Bounds on ground-state correlations in the Hubbard model on the zigzag ladder at n = 1

Spin-½ electrons move on an infinite one-dimensional lattice. The bonds are of two types:
  α (first neighbours): j–(j+1), with t = 1
  β (second neighbours): j–(j+2), with t = −0.5
Each site has four bonds.

  H = −Σ_bonds t T_ij + Σ_sites U d_i,

with T_ij = Σ_σ (c†_iσ c_jσ + h.c.), n_i = n_i↑ + n_i↓ and d_i = n_i↑ n_i↓. Here U = 2. There is n = 1 electron per site, and e is the ground-state energy per site. What can be proved about ⟨d_0⟩ and ⟨S_0·S_1⟩, with S_i the spin at i, and about other local means, in any ground state averaged over the translations and point symmetries of H?

Bounds and proved ranges are rounded outwards (lower ends down, upper ends up), and a tiny safety margin can shift even round values. Percentages and ratios come from the printed numbers.

Averaging also over spin rotations changes none of the means bounded here. The state's expectation values (moments) have the given density, and obey four more kinds of constraint. Minimizing and maximizing a mean over all symmetric moments that do so is a semidefinite program, whose dual certifies the range.

Positivity: ⟨O†O⟩ ≥ 0 for every O on one bond, and for all linear combinations of the following. Operators are taken from windows: those of radius 0 to 2, counted in bonds, around the site 0 hold 1, 5 and 9 sites. The largest supplies c_i; b_i. That of radius 1 supplies S_i; {n_i, n_i²}; c_i c_i; c†_i c_j; c_i c_j; ñ_i c_j; S_i c_j; c†_i c_j c_j; S_i S_j; S_i c_l; ñ_i c_l. Here a pair i, j is a bond; l is two bonds from i; ñ_i = n_i − 1; b_iσ = (2n_i,−σ − 1)c_iσ. Adjoints and all spin components are included. Positivity is also imposed for all O on the sites 0 1 2 3. These involve 729 moments and give e ≥ −0.8808.

Energy: a ground state lies below every trial state. Uncorrelated sites, filled at random so as to minimize just the on-site terms, have energy 0. A Hartree–Fock state in a doubled cell (local spins up to 0.17, hardly any net spin) gives e ≤ −0.7825. Matrix-product states of bond dimension 16, 40 and 100 give e ≤ −0.8440, −0.8475 and −0.8480. So the moments' energy is held below −0.8480.

Stationarity: ⟨[H, O]⟩ = 0 for every number-conserving O. A search among O of low degree gave twelve independent equations with no new moments, raising the bound to −0.8805. Examples follow. We write P_ij = c†_i↑ c†_i↓ c_j↓ c_j↑ + h.c., X_ij = Σ_σ (c†_iσ c_jσ + h.c.) n_i,−σ, Y_ij = Σ_σ (c†_iσ c_jσ + h.c.)(n_i,−σ − n_j,−σ)², S_ij = ½ c†_i σ c_j + h.c. (σ being the Pauli matrices) and R_kij = c†_k↑ c†_k↓ (c_i↓ c_j↑ + c_j↓ c_i↑) + h.c.
O = Σ_σ n_i,−σ c†_iσ c_jσ − h.c., with i = 3, j = 2, gives after merging equivalent terms
  4⟨d_2⟩ − ⟨n_2 n_3⟩ + 4⟨S_2·S_3⟩ + 2⟨P_23⟩ − 0.5⟨X_23⟩ + ⟨Y_23⟩ + ⟨X_13⟩ − 0.5⟨X_03⟩ + 0.25⟨n_1 T_23⟩ − 0.5⟨n_2 T_13⟩ − ⟨S_1·S_23⟩ + 2⟨S_2·S_13⟩ − 0.5⟨R_123⟩ + ⟨R_213⟩ + 0.25⟨n_3 T_25⟩ − ⟨S_3·S_25⟩ − 0.5⟨R_325⟩ = 0.
Without stationarity, the moments found at the lowest and highest ⟨d_0⟩ make it −0.62 and 0.53.
O = Σ_σ n_i,−σ c†_iσ c_jσ − h.c., with i = 4, j = 2, gives after merging equivalent terms
  −2⟨d_2⟩ + ⟨X_23⟩ + 0.5⟨n_2 n_4⟩ − 2⟨S_2·S_4⟩ − ⟨P_24⟩ + ⟨Y_24⟩ + ⟨X_14⟩ − 0.5⟨X_04⟩ − 0.5⟨n_2 T_34⟩ + 2⟨S_2·S_34⟩ + ⟨R_234⟩ − 0.5⟨n_4 T_25⟩ + 2⟨S_4·S_25⟩ + ⟨R_425⟩ + 0.25⟨n_4 T_26⟩ − ⟨S_4·S_26⟩ − 0.5⟨R_426⟩ = 0.
Without stationarity, the moments found at the lowest and highest ⟨d_0⟩ make it 0.04 and −0.06.

Stability: the state is a ground state of H − μN for some chemical potential μ, so ⟨O†[H − μN, O]⟩ ≥ 0. This is imposed for linear combinations of one-site operators from the window of radius 1. Since μ is unknown, they have to conserve N. For Hermitian O it is the sum rule ⟨[O, [H, O]]⟩ ≥ 0:
  O = d_0 gives 2⟨X_01⟩ − ⟨X_02⟩ ≥ 0;
  O = n_0 gives 2⟨T_01⟩ − ⟨T_02⟩ ≥ 0.

The table has the proved ranges as constraints are added, and then as some are weakened again.
constraints | ⟨d_0⟩ | ⟨S_0·S_1⟩ | seconds
single bonds and energy | 0.010 to 0.453 | −0.734 to 0.182 | 0.1
positivity and energy | 0.119 to 0.219 | −0.310 to −0.089 | 6
+ stationarity | 0.149 to 0.203 | −0.280 to −0.093 | 5
+ stability | 0.149 to 0.203 | −0.280 to −0.093 | 6
all four, with the mean-field ceiling −0.7825 | 0.130 to 0.233 | −0.303 to −0.022 | 5
no energy ceiling | 0.000 to 0.501 | −0.328 to 0.250 | 4
no energy ceiling and no stability | 0.000 to 0.501 | −0.329 to 0.250 | 4
For ⟨d_0⟩, stationarity narrows the range by 46%. With no ceiling it is 9.3 times as wide. For ⟨S_0·S_1⟩, stationarity narrows the range by 15%. With no ceiling it is 3.1 times as wide.

With all constraints, the proved ranges are these, beside uncertified values.
mean | bonds apart | proved range | best trial state | mean field
⟨d_0⟩ | 0 | 0.149 to 0.203 | 0.173 | 0.221
⟨T_02⟩ | 1 | −0.585 to 0.025 | −0.022 | 0.000
⟨T_01⟩ | 1 | 0.898 to 1.238 | 1.184 | 1.224
⟨T_03⟩ | 2 | −0.658 to −0.244 | −0.363 | −0.348
⟨T_04⟩ | 2 | −0.132 to 0.391 | 0.004 | 0.000
⟨S_0·S_1⟩ | 1 | −0.280 to −0.093 | −0.228 | −0.170
⟨S_0·S_2⟩ | 1 | −0.119 to 0.095 | 0.033 | 0.031
⟨S_0·S_4⟩ | 2 | −0.217 to 0.127 | 0.019 | 0.030
⟨S_0·S_3⟩ | 2 | −0.201 to 0.057 | −0.040 | −0.041
⟨n_0 n_1⟩ | 1 | 0.828 to 0.931 | 0.865 | 0.813
⟨n_0 n_2⟩ | 1 | 0.913 to 1.042 | 0.989 | 0.991
⟨n_0 n_3⟩ | 2 | 0.872 to 1.082 | 0.988 | 0.985
⟨n_0 n_4⟩ | 2 | 0.839 to 1.134 | 0.996 | 0.997
⟨P_02⟩ | 1 | −0.057 to 0.052 | −0.014 | −0.009
⟨P_01⟩ | 1 | 0.072 to 0.164 | 0.132 | 0.187
⟨P_04⟩ | 2 | −0.215 to 0.197 | −0.004 | −0.003

The sign of the spin correlation is antiferromagnetic for ⟨S_0·S_1⟩, and left open for ⟨S_0·S_2⟩, ⟨S_0·S_4⟩ and ⟨S_0·S_3⟩. The ranges prove, for instance, ⟨P_01⟩ > ⟨P_02⟩. They exclude the mean-field value of ⟨d_0⟩, ⟨n_0 n_1⟩ and ⟨P_01⟩. The energy itself is known to 3.8% of the 0.8480 gained over the uncorrelated sites: −0.8805 ≤ e ≤ −0.8480.